Is there a complete gap above band 1 of a hexagonal lattice with space group P3̄m1?

An atom in the infinite continuum has H = −∇² + V with

V = −0.5 cos z − 0.2 [cos(x − z) + cos(y + z) + cos(x − y + z)].

The coordinates are the phases bᵢ·r of the cell's reciprocal basis, so ∇² = ∂x² + ∂x∂y + ∂y² + 0.5∂z², with energies in units of ħ²b₁²/2m. Reciprocal vectors G = (h, j, l) have integer entries, and |G|² = h² + hj + j² + 0.5l². Bound Δ = min E₂(k) − max E₁(k), over the whole Brillouin zone of the primitive cell. Γ is the point k = 0.

Bounds are rounded outwards (lower ones down, upper ones up), and squared distances are rounded up. Percentages and bounds on Δ come from the printed numbers, unless marked “before rounding” or “by slope”.

Term by term, V ≥ v = −(0.5×1 + 0.2×3) = −1.1. Treated as separate oscillators (uncertified), the wells give Δ ≈ 0.23.

well at (in units of π) | per primitive cell | V | curvatures κ | quanta √(2κ) | lowest level
(0, 0, 0) | 1 | −1.10 | 0.300, 0.300, 0.550 | 0.775, 0.775, 1.05 | 0.20
(2/3, 4/3, 0.38) | 2 | −0.56 | 0.189, 0.189, 0.278 | 0.615, 0.615, 0.746 | 0.43

Symmetry and time reversal leave 1/12 of the zone, a polyhedron with corners A = (0, 0, 1/2), A′ = (0, 0, −1/2), L = (1/2, 0, 1/2), L′ = (1/2, 0, −1/2), H = (1/3, 1/3, 1/2) and H′ = (1/3, 1/3, −1/2), where |k|² ≤ 11/24. Plane waves up to a cutoff give upper bounds. On the rest H(k) ≥ d(G) = (|G| − |k|max)² − 1.1. If every d exceeds 0.5, subtracting Σ V|G⟩⟨G|V/(d − 0.5) over them (Schur) gives a lower matrix, whose levels below 0.5 are lower bounds at every k. Where a coarse search puts the edges, the two matrices give:

G² up to | waves | least d | E₁ at H | E₂ at M = (1/2, 0, 0)
2 | 23 | (√3 − 0.677)² − 1.1 ≈ 0.01 | ≤ 0.0344, no lower bound | ≤ 0.0946, no lower bound
4.5 | 73 | (√5 − 0.677)² − 1.1 ≈ 1.3 | [−0.0148, −0.0035] | [0.0812, 0.0848]
7.5 | 157 | (√8 − 0.677)² − 1.1 ≈ 3.5 | [−0.007074, −0.006976] | [0.083910, 0.083924]

With 157 waves, the symmetry points and corners show that Δ ≤ 0.084 + 0.0071 = 0.0911:

k | levels for V = 0 | E₁ | E₂
Γ | 0, 1/2 (×2) | [−0.2338, −0.2337] | [0.3934, 0.3935]
A | 1/8 (×2) | [−0.2199, −0.2198] | [0.2477, 0.2478]
M = (1/2, 0, 0) | 1/4 (×2) | [−0.0537, −0.0536] | [0.0839, 0.0840]
K = (1/3, 1/3, 0) | 1/3 (×3) | [−0.0139, −0.0137] | [0.1632, 0.1633]
L | 3/8 (×4) | [−0.0452, −0.0450] | [0.1055, 0.1056]
H | 11/24 (×6) | [−0.0071, −0.0069] | [0.1830, 0.1832]

In between, use that H(k) − |k|² is affine in k. Cut the domain into eight cells and freeze the lowest state of each centre. Its energy is at least E₁ and convex in k, so the corners prove E₁ ≤ 0.1413:

corners (worst 6 cells) | top Ritz value there
(1/6, 1/6, 0), (5/12, 1/6, 0), H, H′ | −0.0991, −0.0208, 0.1413, 0.1412
A, A′, L′, H′ | 0.0316, −0.1770, 0.0469, 0.1261
(1/4, 0, 0), L, L′, (1/6, 1/6, 0) | −0.1677, 0.1074, 0.1068, −0.1483
(1/6, 1/6, 0), L, L′, (5/12, 1/6, 0) | −0.1152, 0.0897, 0.0891, −0.0191
A, L, H, (1/6, 1/6, 0) | −0.1891, 0.0140, 0.0887, −0.0856
(1/6, 1/6, 0), (5/12, 1/6, 0), L′, H′ | −0.0817, 0.0055, 0.0111, 0.0718

For E₂, cut the domain afresh, and in each cell add to the lower matrix a large multiple of the projector on the centre's lowest state. That has rank one, so the least eigenvalue μ is still at most E₂. For any point c, μ − |k − c|² is concave in k, so its least value at the corners bounds the whole cell. With rounded entries this gives E₂ ≥ −0.0595:

corners (worst 6 cells) | μ there | c | squared distance to c | least difference
(1/4, 0, 0), L, L′, (1/6, 1/6, 0) | 0.3054, 0.0587, 0.0757, 0.2998 | (0.5, 0, 0.02) | 0.0627, 0.1152, 0.1352, 0.0836 | −0.0595
(1/6, 1/6, 0), L, L′, H′ | 0.2732, 0.0788, 0.0928, 0.1339 | (0.46, 0.08, 0.01) | 0.0682, 0.1249, 0.1349, 0.1782 | −0.0461
(1/6, 1/6, 0), L, H, H′ | 0.2568, 0.0842, 0.1445, 0.1433 | (0.43, 0.15, 0.05) | 0.0665, 0.1182, 0.1265, 0.1765 | −0.0340
A, A′, (1/4, 0, 0), (1/6, 1/6, 0) | 0.1628, 0.1627, 0.3115, 0.3007 | (0, 0, 0) | 0.1250, 0.1250, 0.0625, 0.0834 | 0.0377
A, L, (1/4, 0, 0), (1/6, 1/6, 0) | 0.2178, 0.0467, 0.3102, 0.3027 | (0.42, 0, 0.5) | 0.1764, 0.0064, 0.1539, 0.1748 | 0.0403
A, L, H, (1/6, 1/6, 0) | 0.2397, 0.0567, 0.1011, 0.2991 | (0.39, 0.08, 0.5) | 0.1897, 0.0097, 0.0531, 0.1631 | 0.0470

Conversely, E₁ ≥ −0.007074 at H and E₂ ≤ 0.083924 at M = (1/2, 0, 0), so Δ ≤ 0.090998. The slack is the distance to that, as a share of its size. Now bisect the worst cell repeatedly, each half keeping its parent's bound if that is better. Here the corner values and distances aren't rounded. For comparison, the last column uses only that √(E + 1.1) has slope at most 1 in k, with at least as many cells.

cells | max E₁ ≤ | min E₂ ≥ | Δ ≥ | slack | time | Δ ≥, by slope
3 + 3 | 0.3106 | −0.1107 | −0.4213 | 563% | 50 ms | −2.1417
8 + 8 | 0.1413 | −0.0579 | −0.1992 | 319% | 0.2 s | −1.6773
40 + 40 | 0.0467 | 0.0564 | 0.0097 | 89% | 0.9 s | −0.7439
200 + 200 | −0.0009 | 0.0816 | 0.0825 | 9.3% | 4.6 s | −0.3273
800 + 800 | −0.00694 | 0.08391 | 0.09085 | 0.16% | 19 s | −0.1255

So 0.09085 ≤ Δ ≤ 0.090998, and the gap is complete. Before rounding, the cutoff's uncertainty in the two levels behind the upper bound makes up 77% of this interval. Discarding the cells whose bounds rule them out puts the minimum within 0.027 of M = (1/2, 0, 0), up to symmetry. The oscillator estimate is about 2.5 times the gap.

The same proof at other depths gives:

V scaled by | max E₁ | min E₂ | Δ
0.25 | [0.3621, 0.3639] | [0.1804, 0.1805] | [−0.1835, −0.1816]
0.5 | [0.2504, 0.2537] | [0.1999, 0.2024] | [−0.0538, −0.0480]
0.75 | [0.1272, 0.1323] | [0.1477, 0.1495] | [0.0154, 0.0223]
1 | [−0.007074, −0.00694] | [0.08391, 0.083924] | [0.09085, 0.090998]

The gap opens between 0.5 and 0.75 times this depth.